Bounds on the magnetization of the ionic Hubbard model on the two-leg ladder at n = 1

Spin-½ electrons move on an infinite one-dimensional lattice with sites A, B, C and D in each cell. Each cell's bonds, with the far end's cell offset in brackets, are of two types:
  α (legs): A–C, B–D, C–A(1), D–B(1), with t = 1
  β (rungs): A–B, C–D, with t = 2
Each site has three bonds.

  H = −Σ_bonds t T_ij + Σ_sites [(U/2) q_i² + ε q_i],

with T_ij = Σ_σ (c†_iσ c_jσ + h.c.) and q_i = n_i − 1. Here U = 4; ε = 2 on A and D; ε = −2 on B and C. There is n = 1 electron per site. Let m be twice the total Sᶻ per site, and e(m) the lowest energy per site at that m. How large can m be in a ground state, with and without a field term −b m?

Bounds are rounded outwards (lower ones down, upper ones up), the lines' intercepts down and trial values Φ up. Percentages come from the printed numbers, and the percentage of saturation is rounded up.

Lower bounds come from Anderson's argument. In a symmetry-averaged state equivalent terms have equal means, so one cell of H − μ Σ q_i − 2bSᶻ has the same mean as any cluster operator h with the same total coefficient for each type of term. That mean is at least the lowest level of h over all particle numbers. The equivalent sites are A ~ D and B ~ C. The coefficients are optimized on the sites A0 C0 D0 A1, and then on A0 B0 C0 D0 A1 B1 C1, there with T_ij and S_i·S_j allowed on further pairs (S_i the spin at i), in 5 s a point. Sites are named by position, so B1 is site B of cell 1. Upper bounds are from matrix-product states of bond dimension up to 56. The gap between the two is given relative to the energy 1.698 that the lowest trial state gains over uncorrelated sites, filled at random so as to minimize just the on-site terms. These have energy 0.

At m = 1/4, with sites numbered from 1 as listed, the coefficients on four sites, at μ = −0.18 and b = 0.87, round to
  h = −4(T_12 + T_24)/2 − 4 T_23 + 1.71(q_1² + q_4²)/2 + 2.29 q_3² + 4 q_2² + 1.27(q_1 + q_4)/2 + 3.09 q_3 − 3.64 q_2 + 0.02(Sᶻ_1 + Sᶻ_4)/2 − 3.5 Sᶻ_3 − 3.48 Sᶻ_2.
With 0, 1, 2, … electrons the lowest levels are about 7.28, −4.31, −8.50, −8.657, −8.656, −7.46, −5.19, −0.87, 8.72. The proved minimum gives e ≥ [−8.6570 + 0.87]/4 ≥ −1.947.

At m = 5/6, the coefficients on four sites, at μ = −0.47 and b = 2.96, round to
  h = −4(T_12 + T_24)/2 − 4 T_23 + 2.16(q_1² + q_4²)/2 + 1.84 q_3² + 4 q_2² + 2.68(q_1 + q_4)/2 + 2.26 q_3 − 3.06 q_2 − 5.49(Sᶻ_1 + Sᶻ_4)/2 − 6.35 Sᶻ_3 − 11.84 Sᶻ_2.
The levels are about 6.12, −8.76, −10.73, −11.842, −11.843, −10.66, −6.87, −1.71, 9.88. The proved minimum gives e ≥ [−11.8429 + 2.96 × 10/3]/4 ≥ −0.495. A separate certificate, not shown, has less rounded coefficients, and its own minimum over all particle numbers gives −0.494.

The table's other lower bounds, including all those on 7 sites, come from separate certificates that are not shown. Unless stated otherwise, what follows uses the better lower bound in each row. Full polarization is m = 1. Each certificate holds at every m, as a line of slope b below e(m).
m | lower bound, 4 sites | lower bound, 7 sites | upper bound | gap | the better bound's line
0 | −2.006 | −1.720 | −1.698 | 1.3% | −1.72
1/4 | −1.947 | −1.565 | −1.498 | 3.9% | −1.783 + 0.869m
1/2 | −1.457 | −1.258 | −1.187 | 4.2% | −2.086 + 1.655m
2/3 | −0.988 | −0.921 | −0.859 | 3.7% | −2.402 + 2.221m
3/4 | −0.741 | −0.707 | −0.661 | 2.7% | −2.828 + 2.827m
5/6 | −0.494 | −0.472 | −0.447 | 1.5% | −2.828 + 2.827m
The fully polarized state is a single product state, with e(1) = 0 exactly.

Without a field, no line may lie above a trial energy at the ground state's m. Here the state with m = 0 reaches −1.698, so m ≤ (−1.698 + 1.783)/0.869 ≤ 0.10. That is 10% of saturation at most. By convexity and spin reversal e(0) is the minimum, so full polarization costs at least 0.000 + 1.698 = 1.698 and at most 0.000 + 1.720 = 1.72 per site. To beat the state with m = 5/6, saturation needs b ≥ (0.000 + 0.447)/(1/6) ≥ 2.682.

In a field, m minimizes e − bm. A line a + sm and a trial value Φ of e − bm then require a + (s − b)m ≤ Φ.
  At b = 0.6 the state with m = 0 reaches −1.698, so m ≤ (−1.698 + 1.783)/(0.869 − 0.6) ≤ 0.32.
  At b = 1.1 the state with m = 1/4 reaches −1.773, so m ≥ (−1.773 + 1.720)/(0 − 1.1) ≥ 0.04 and m ≤ (−1.773 + 2.402)/(2.221 − 1.1) ≤ 0.57.
  At b = 1.7 the state with m = 1/2 reaches −2.037, so m ≥ (−2.037 + 1.783)/(0.869 − 1.7) ≥ 0.30 and m ≤ (−2.037 + 2.402)/(2.221 − 1.7) ≤ 0.71.
  At b = 2.3 the state with m = 2/3 reaches −2.392, so m ≥ (−2.392 + 2.086)/(1.655 − 2.3) ≥ 0.47 and m ≤ (−2.392 + 2.828)/(2.827 − 2.3) ≤ 0.83.

Convexity also brackets the field that holds a given m between chords:
  m = 1/4: b ≥ (−1.565 + 1.698)/0.25 ≥ 0.53 and b ≤ (−1.187 + 1.565)/0.25 ≤ 1.52
  m = 1/2: b ≥ (−1.258 + 1.498)/0.25 ≥ 0.96 and b ≤ (−0.661 + 1.258)/0.25 ≤ 2.39
  m = 2/3: b ≥ (−0.921 + 1.187)/(1/6) ≥ 1.59 and b ≤ (0.000 + 0.921)/(1/3) ≤ 2.77
  m = 3/4: b ≥ (−0.707 + 1.187)/0.25 ≥ 1.92 and b ≤ (0.000 + 0.707)/0.25 ≤ 2.83
  m = 5/6: b ≥ (−0.472 + 0.859)/(1/6) ≥ 2.32 and b ≤ (0.000 + 0.472)/(1/6) ≤ 2.84